Temple and Lehmann bounds for a sum of two powers in the p wave

In the continuum in three dimensions, H = −∇² + V(r) (ħ = 1, mass ½), with V(r) = r^(1/3) − 1/r. Bound the lowest level E with ℓ = 1, using N-term polynomials in r times r² e^(−0.6r) or in r² times r² e^(−0.08r²) as reduced radial functions. Errors are relative to the kinetic energy.

Bounds are rounded outwards (lower ones down, upper ones up), and Temple's parameter ρ is rounded down. Errors and the gap come from the printed numbers.

Temple's bound, E ≥ ⟨H⟩ − σ²/(ρ − ⟨H⟩) with σ² = ⟨H²⟩ − ⟨H⟩², follows from (H − E)(H − ρ) ≥ 0. It needs a ρ above ⟨H⟩ and no higher than the rest of this sector's spectrum. Interval arithmetic shows V + 2/r² ≥ 2.1943 + 0.02403324/sinh²(0.17r) − 1.27850421 sech²(0.17r). That Pöschl–Teller potential, a constant plus α²s(s − 1)/sinh²(αr) − α²b(b + 1) sech²(αr) with α = 0.17, s = 1.54 and b = 6.17, adds −α²(b − s − 2n)² to that constant for n nodes. It therefore has its second level at 2.1943 − (0.17·2.63)² ≈ 1.9944, so take ρ = 1.99. For reference, node counting gives 1.619172312 < E < 1.619172313, with a kinetic energy near 0.413. The tables give the N-term Ritz upper bound, that state's variance and Temple bound, and Lehmann's lower bound. Brackets give errors from the middle of the node count's interval.

For u = r² e^(−0.6r), Hu/u = 1.4/r − 0.36 + r^(1/3). ⟨1/r⟩ = 0.3 and ⟨r^(1/3)⟩ ≈ 1.5734497, so ⟨H⟩ ≈ 1.6334497. The square is 1.96/r² − 1.008/r + 2.8/r^(2/3) + 0.1296 − 0.72r^(1/3) + r^(2/3), so ⟨H²⟩ ≈ 0.235200 − 0.302400 + 1.220029 + 0.129600 − 1.132884 + 2.533157 ≈ 2.682702 and σ² ≈ 0.014544. Temple subtracts 0.014544/0.35655 ≈ 0.04079.
With u normalized and ru added, the matrices of 1, H and H² are S ≈ [[1, 4.16667], [4.16667, 20.8333]], H ≈ [[1.63345, 6.89311], [6.89311, 36.2414]] and G ≈ [[2.6827, 11.43], [11.43, 63.879]]. From the unrounded entries, Ritz's equation is λ² − 3.694762λ + 3.364866 ≈ 0. Lehmann's bound, the best Temple bound in the span, is the root below ρ of det(G − ρH − λ(H − ρS)), here λ² − 5.182902λ + 5.755422 ≈ 0.
N | Ritz | its σ² | its Temple bound | Lehmann
1 | 1.6335 (3.5%) | 0.0145 | 1.592 (6.6%) | 1.592 (6.6%)
2 | 1.6285 (2.3%) | 0.0217 | 1.568 (12%) | 1.6115 (1.9%)
3 | 1.6221 (0.71%) | 0.00530 | 1.607 (2.9%) | 1.6175 (0.40%)
4 | 1.61934 (0.041%) | 0.000188 | 1.61883 (0.083%) | 1.61892 (0.061%)
6 | 1.619193 (0.0050%) | 0.0000990 | 1.61892 (0.061%) | 1.619085 (0.021%)
8 | 1.61917247 (0.000038%) | 7.88×10⁻⁷ | 1.6191703 (0.00049%) | 1.6191708 (0.00037%)
At N = 8 (80 ms), the Ritz state's innermost 1% of probability carries 66% of σ², and its outermost 1% carries 20%. The node count's ρ = 2.019 would take Lehmann's bound to 1.6191710 (0.00032%).

For u = r² e^(−0.08r²), Hu/u = −1/r + 0.8 + r^(1/3) − 0.0256r². ⟨1/r⟩ = 8/(15√π) ≈ 0.300901111, ⟨r^(1/3)⟩ ≈ 1.53611755 and ⟨r²⟩ = 125/8 = 15.625, so ⟨H⟩ ≈ 1.6352164. The square is 1/r² − 1.6/r − 2/r^(2/3) + 0.64 + 1.6r^(1/3) + r^(2/3) + 0.0512r − 0.04096r² − 0.0512r^(7/3) + 0.00065536r⁴, so ⟨H²⟩ ≈ 0.106667 − 0.481442 − 0.884024 + 0.640000 + 2.457788 + 2.389623 + 0.192577 − 0.640000 − 1.310820 + 0.224000 ≈ 2.694369 and σ² ≈ 0.020436. Temple subtracts 0.020436/0.35478 ≈ 0.05760.
Adding r²u gives S ≈ [[1, 15.625], [15.625, 341.797]], H ≈ [[1.63522, 25.5907], [25.5907, 606.032]] and G ≈ [[2.69437, 42.1873], [42.1873, 1098.01]]. From the unrounded entries, Ritz's equation is λ² − 3.74000λ + 3.44176 ≈ 0. Lehmann's is λ² − 4.11190λ + 3.99893 ≈ 0.
N | Ritz | its σ² | its Temple bound | Lehmann
1 | 1.6353 (3.9%) | 0.0204 | 1.577 (10%) | 1.577 (10%)
2 | 1.6352 (3.9%) | 0.0205 | 1.577 (10%) | 1.578 (10%)
3 | 1.6230 (0.93%) | 0.0103 | 1.594 (6.1%) | 1.602 (4.2%)
4 | 1.6223 (0.76%) | 0.00918 | 1.597 (5.4%) | 1.602 (4.2%)
6 | 1.6203 (0.27%) | 0.00550 | 1.605 (3.4%) | 1.6093 (2.4%)
8 | 1.61972 (0.13%) | 0.00376 | 1.6095 (2.3%) | 1.6120 (1.7%)
At N = 8 (0.1 s), the Ritz state's innermost 1% of probability carries 69% of σ², and its outermost 1% carries 3%.

With ρ = 1.99, the tables give at best 1.6191708 ≤ E ≤ 1.61917247, a gap of 0.00040%.